The occupation of 10a′ in isocyanic acid from energy bounds alone

Isocyanic acid, CHNO, has the SMILES N=C=O, whose order numbers its heavy atoms. It is held planar, with these (y, z) in Å: N1 (−0.25, −0.73), C2 (−0.11, 0.48), O3 (−0.14, 1.65), H on N1 (0.51, −1.40). Ĥ is the Coulomb Hamiltonian of 8 electrons (14 more are frozen) in 8 orbitals: 1a″² 8a′² 9a′² 2a″² of Hartree–Fock (RHF) in cc-pVDZ, and the span of their 4 most occupied MP2 natural virtuals. Its rounded integrals define a finite-basis problem, not the continuum one. Energies are in mEh, with totals counted from E(RHF) = −167.777 Eh. The Fock levels are 1a″ −649 (49% on O3), 8a′ −638 (45% on O3), 9a′ −478 (64% on N1), 2a″ −445 (62% on N1), 10a′ 330 (60% on C2), 3a″ 356 (57% on C2), 11a′ 1125 and 4a″ 1244. Percentages are uncertified weights of orbitals on atoms and, below, of vectors in excitations i → a of the RHF determinant (only the largest are listed).

ψ is the lowest of 900 ¹A′ states (in Cs), and A is the occupation of 10a′, the number of electrons in that orbital. Operators are projected on these states. Enclose ⟨A⟩ in ψ from the concavity of the lowest energy of Ĥ + λA, using a sharp floor under the second level and these trial states, found anew at each λ in fixed orbitals: configuration interaction truncated by excitation rank. Bounds are rounded outwards. Widths are taken from the printed bounds; other table entries, intermediate steps and diagnostics use unrounded values.

As exceptions, the worked example's bounds on ⟨A⟩, its δ, each λ* and ratios quoted in the text come from the printed numbers. The Ritz bound U is rounded up, and Temple's L down.

The RHF value is 0. A's spectrum lies between A₋ = 0 and A₊ = 2. With ψ as a trial state, the lowest ¹A′ level of Ĥ + λA obeys E₀(λ) ≤ E₀(0) + λ⟨A⟩. So ⟨A⟩ is enclosed by a Ritz bound U ≥ E₀(0) and Temple's L = E − σ²/(β − E) ≤ E₀(±λ), where E and σ are a trial state's mean energy and spread. β is the second level (at λ = 0, 47% 9a′ → 10a′) rounded down, and is proved by an untimed Cholesky factorization after lifting the lowest state. λ is in mEh.

CISDTQ5 (819 functions) has U = −112.557. At λ = 100, L = −107.2561 − 12.884²/(344 + 107.2561) > −107.625, so ⟨A⟩ ≥ (−107.625 + 112.557)/100 ≈ 0.049. At λ = −100, L = −119.2555 − 14.924²/(233 + 119.2555) ≈ −119.888, so ⟨A⟩ ≤ (−112.557 + 119.888)/100 ≈ 0.074.
λ | E | σ | β | L | ⟨A⟩
−500 | −264.289 | 15.3 | −258 | −301.736 | ≤ 0.379
−200 | −128.243 | 16.4 | 150 | −129.207 | ≤ 0.084
−100 | −119.255 | 14.9 | 233 | −119.888 | ≤ 0.074
−50 | −115.691 | 14.3 | 268 | −116.227 | ≤ 0.074
−20 | −113.766 | 14.0 | 287 | −114.255 | ≤ 0.085
0 | −112.558 | 13.8 | 298 | −113.022 | –
20 | −111.404 | 13.6 | 309 | −111.844 | ≥ 0.035
50 | −109.767 | 13.3 | 324 | −110.176 | ≥ 0.047
100 | −107.256 | 12.9 | 344 | −107.625 | ≥ 0.049
200 | −102.899 | 12.1 | 375 | −103.207 | ≥ 0.046
500 | −93.311 | 10.4 | 418 | −93.524 | ≥ 0.038

Summed over excited states, the uncertified curvature −E₀″(0) is χ = 2×0.0623²/554 (46% 8a′ → 10a′) + 2×0.0672²/730 (28% 1a″ → 3a″) + 2×0.0987²/1202 (15% 9a′ → 11a′) + 2×0.0960²/1409 (17% 1a″ 8a′ → 10a′ 3a″) + … ≈ 0.000137. If the uncertainty δ = U − L(0) = 0.465 and χ stayed constant, ±λ would give a width of 2δ/λ + χλ, which is least, 0.023, at λ* = √(0.930/0.000137) ≈ 82. Of the actual 0.025, rounding aside, about 58% comes from curvature, 39% from the errors of L and the rest from the error of U.

For each trial space, trying round λ in a range set by λ*, the excitation gap and A's spread, and with the width in units of 0.0591, the distance from RHF's 0 to the uncertified true 0.0591:
trial | dimension | ms each | δ | λ* | best λ tried | lower | upper | width
RHF | 1 | <0.1 | 690 | 3200 | 2000, −200 | A₋ | A₊ | 34
CISD | 81 | 0.8 | 50 | 850 | 2000, −200 | 0.00 | 0.55 | 9.3
CISDT | 289 | 6 | 31 | 670 | 2000, −200 | 0.01 | 0.36 | 5.9
CISDTQ | 611 | 40 | 0.88 | 110 | ±100 | 0.046 | 0.080 | 0.58
CISDTQ5 | 819 | 84 | 0.47 | 82 | ±100 | 0.049 | 0.074 | 0.42
CISDTQ56 | 891 | 94 | 0.0036 | 7.2 | ±10 | 0.0580 | 0.0602 | 0.037

From CISDTQ5 to CISDTQ56, δ shrinks 130-fold and the width 11-fold. The largest changes of occupation from RHF are 8a′ −0.027, 9a′ −0.042, 2a″ −0.046, 10a′ +0.059 and 3a″ +0.060 (uncertified).

Varying C2–O3 (moving its two sides rigidly), with new orbitals but λ kept near its best value above, CISDTQ56 gives:
C2–O3 | RHF value | β − U | δ | λ | lower | upper
1.00 Å | 0 | 479 | 0.0015 | ±5 | 0.03828 | 0.03928
1.17 Å | 0 | 411 | 0.0036 | ±10 | 0.0580 | 0.0602
1.40 Å | 0 | 353 | 0.0059 | ±10 | 0.0648 | 0.0679
1.60 Å | 0 | 311 | 0.012 | 20, −10 | 0.0416 | 0.0454
1.90 Å | 0 | 165 | 0.021 | ±10 | 0.0465 | 0.0533

So ⟨A⟩ is higher at 1.40 Å than at any other value shown.